Bottom of the lowest band, from local energies, in a simple cubic lattice with space group P4̄3n

A particle in the infinite continuum has H = −∇² + V, where

V = −0.3 C₁ − 0.2 C₂ − 0.4 C₃
C₁ = cos 2x + cos 2y + cos 2z
C₂ = cos 2x cos y − cos 2x cos z + cyclic
C₃ = sin 2x sin y sin z + cyclic

Lengths are in units of a/2π and energies of (2πħ/a)²/2m, for a cube of side a. Reciprocal vectors G = (h, j, l) have integer entries, and |G|² = h² + j² + l². Bound the least energy E₀, which is measured from V's mean. “+ cyclic” adds the two images, under x → y → z → x, of all the terms before it in its sum.

Bounds and percentage ranges are rounded outwards (lower limits down, upper ones up). Percentages come from the printed numbers.

Term by term V ≥ −(0.3×3 + 0.2×6 + 0.4×3) = −3.3, and subdividing the cell proves V ≥ v = −1.11. To improve on E₀ ≥ −1.11, write H = (∇ + ∇S)†·(∇ + ∇S) + ε, with S real and periodic. Here ε = V + ∇²S − |∇S|² is the local energy of exp(−S). The first term is nonnegative and annihilates exp(−S), so min ε ≤ E₀ ≤ max ε (Barta).

Build S from C₁, C₂ and C₃. Each symmetrized wave C below has −∇²C = tC, so its coefficient in ∇Cᵢ·∇Cⱼ is that in CᵢCⱼ times (tᵢ + tⱼ − t)/2.

wave | t | size at most
C₁ | 4 | 3
C₂ | 5 | 6
C₃ | 6 | 3
C₄ = cos(x + y) + cos(x − y) + cyclic | 2 | 6
C₅ = cos 2x cos y cos z + cyclic | 6 | 3
C₆ = cos(2x + 2y) + cos(2x − 2y) + cyclic | 8 | 6
C₇ = cos 3x cos y + cos 3x cos z + cyclic | 10 | 6
C₈ = cos 2x cos 2y cos 2z | 12 | 1
C₉ = cos 3x cos 2y − cos 3x cos 2z + cyclic | 13 | 6
C₁₀ = cos 3x cos 2y cos z + cos 3x cos y cos 2z + cyclic | 14 | 6
C₁₁ = sin 3x sin 2y sin z + sin 3x sin y sin 2z + cyclic | 14 | 6
C₁₂ = cos 4x + cos 4y + cos 4z | 16 | 3
C₁₃ = cos 4x cos y − cos 4x cos z + cyclic | 17 | 6
C₁₄ = cos 4x cos y cos z + cyclic | 18 | 3
C₁₅ = sin 4x sin y sin z + cyclic | 18 | 3
C₁₆ = cos(3x + 3y) + cos(3x − 3y) + cyclic | 18 | 6
C₁₇ = cos 4x cos 2y + cos 4x cos 2z + cyclic | 20 | 6
C₁₈ = sin 4x sin 2y sin z − sin 4x sin y sin 2z + cyclic | 21 | 6
C₁₉ = cos 3x cos 3y cos 2z + cyclic | 22 | 3
C₂₀ = cos 4x cos 2y cos 2z + cyclic | 24 | 3

C₁² = 3/2 + C₆ + (1/2) C₁₂, so |∇C₁|² = 6 − 2 C₁₂
C₁C₂ = (1/2) C₂ − (1/2) C₉ + (1/2) C₁₃, so ∇C₁·∇C₂ = C₂ + C₉ − 2 C₁₃
C₁C₃ = −C₃ + (1/2) C₁₁ + (1/2) C₁₅, so ∇C₁·∇C₃ = −2 C₃ − C₁₁ − 2 C₁₅
C₂² = 3/2 − (3/4) C₄ + (1/2) C₁ + 2 C₅ − (1/2) C₆ − (1/2) C₇ − 3 C₈ + C₁₀ + (1/2) C₁₂ − C₁₄ − (1/4) C₁₆ + (1/4) C₁₇, so |∇C₂|² = 15/2 − 3 C₄ + (3/2) C₁ + 4 C₅ − (1/2) C₆ + 3 C₈ − 2 C₁₀ − (3/2) C₁₂ + 4 C₁₄ + C₁₆ − (5/4) C₁₇
C₂C₃ = (1/4) C₁₈, so ∇C₂·∇C₃ = −(5/4) C₁₈
C₃² = 3/8 + (1/8) C₄ − (1/4) C₁ − (1/4) C₅ + (1/16) C₆ − (1/4) C₇ + (1/4) C₁₀ − (1/8) C₁₂ + (1/8) C₁₆ + (1/8) C₁₇ − (1/4) C₁₉ − (1/8) C₂₀, so |∇C₃|² = 9/4 + (5/8) C₄ − C₁ − (3/4) C₅ + (1/8) C₆ − (1/4) C₇ − (1/4) C₁₀ + (1/4) C₁₂ − (3/8) C₁₆ − (1/2) C₁₇ + (5/4) C₁₉ + (3/4) C₂₀

For S = s₁C₁ + s₂C₂ + s₃C₃, ε has mean −6 s₁² − 7.5 s₂² − 2.25 s₃², and its terms include C₁ times −0.3 − 4 s₁ − 1.5 s₂² + s₃², C₂ times −0.2 − 5 s₂ − 2 s₁s₂ and C₃ times −0.4 − 6 s₃ + 4 s₁s₃.

The coefficients −0.075, −0.04 and −1/15 would make ∇²S cancel V. Tuned for a term-by-term estimate, S = −0.074 C₁ − 0.041 C₂ − 0.063 C₃ gives
ε = −0.05439375 − 0.0025525 C₁ − 0.001068 C₂ − 0.003352 C₃ + 0.002562375 C₄ − 0.00374725 C₅ + 0.000344375 C₆ + 0.00099225 C₇ − 0.005043 C₈ − 0.006068 C₉ + 0.00435425 C₁₀ + 0.009324 C₁₁ + 0.01248125 C₁₂ + 0.012136 C₁₃ − 0.006724 C₁₄ + 0.018648 C₁₅ − 0.000192625 C₁₆ + 0.00408575 C₁₇ + 0.0064575 C₁₈ − 0.00496125 C₁₉ − 0.00297675 C₂₀.
The waves add up to at most 0.45689 in size, so E₀ ≥ −0.5113.

Tuned for the true minimum, S = −0.071 C₁ − 0.039 C₂ − 0.059 C₃ gives
ε = −0.04948575 − 0.0148005 C₁ − 0.010538 C₂ − 0.029244 C₃ + 0.002387375 C₄ − 0.00347325 C₅ + 0.000325375 C₆ + 0.00087025 C₇ − 0.004563 C₈ − 0.005538 C₉ + 0.00391225 C₁₀ + 0.008378 C₁₁ + 0.01149325 C₁₂ + 0.011076 C₁₃ − 0.006084 C₁₄ + 0.016756 C₁₅ − 0.000215625 C₁₆ + 0.00364175 C₁₇ + 0.0057525 C₁₈ − 0.00435125 C₁₉ − 0.00261075 C₂₀.
Subdivision proves −0.1128 ≤ ε ≤ 0.112 everywhere.

Since min ε is concave in S, it can be maximized numerically, and then proved by subdivision. The listed waves join S in order of their terms' sizes in the last ε above. The shortfall is measured from the upper end of −0.05485 ≤ E₀ ≤ −0.05484, which Ritz's method and a Schur complement give in 577 fully symmetric functions (the ground state is positive, so it has that symmetry).

waves in S | rounded coefficients of C₁, C₂, C₃ | E₀ ≥ | relative shortfall | time
C₁, C₂ and C₃ | −0.072, −0.039, −0.060 | −0.1124 | 105% | 1.8 s
+ C₁₁, C₁₃ | −0.073, −0.040, −0.061 | −0.1092 | 99% | 5.6 s
+ C₁₂, C₁₅, C₁₈ | −0.073, −0.040, −0.059 | −0.0872 | 59% | 0.7 s
+ C₄, C₉, C₁₀, C₁₄, C₁₇ | −0.074, −0.041, −0.063 | −0.0656 | 20% | 0.8 s
+ C₅, C₆, C₇, C₈, C₁₆, C₁₉, C₂₀ | −0.074, −0.041, −0.063 | −0.0583 | 6.3% | 1.0 s

The dual of the first row minimizes the energy over densities subject only to the uncertainty relation ⟨−∇²⟩ ≥ 4 ⟨C₁⟩²/⟨6 − 2 C₁₂⟩ and those for other mixtures of C₁, C₂ and C₃. These means are uncertified:

mean of | relaxed density | ground state
C₁ | 0.39 | 0.22
C₂ | 0.43 | 0.13
C₃ | 0.035 | 0.040
−∇² | 0.10 | 0.054

Second-order perturbation theory gives −0.3²×(3/2)/4 − 0.2²×(3/2)/5 − 0.4²×(3/8)/6 ≈ −0.05575, which is provably too low, by 1.6% to 1.7% of |E₀|.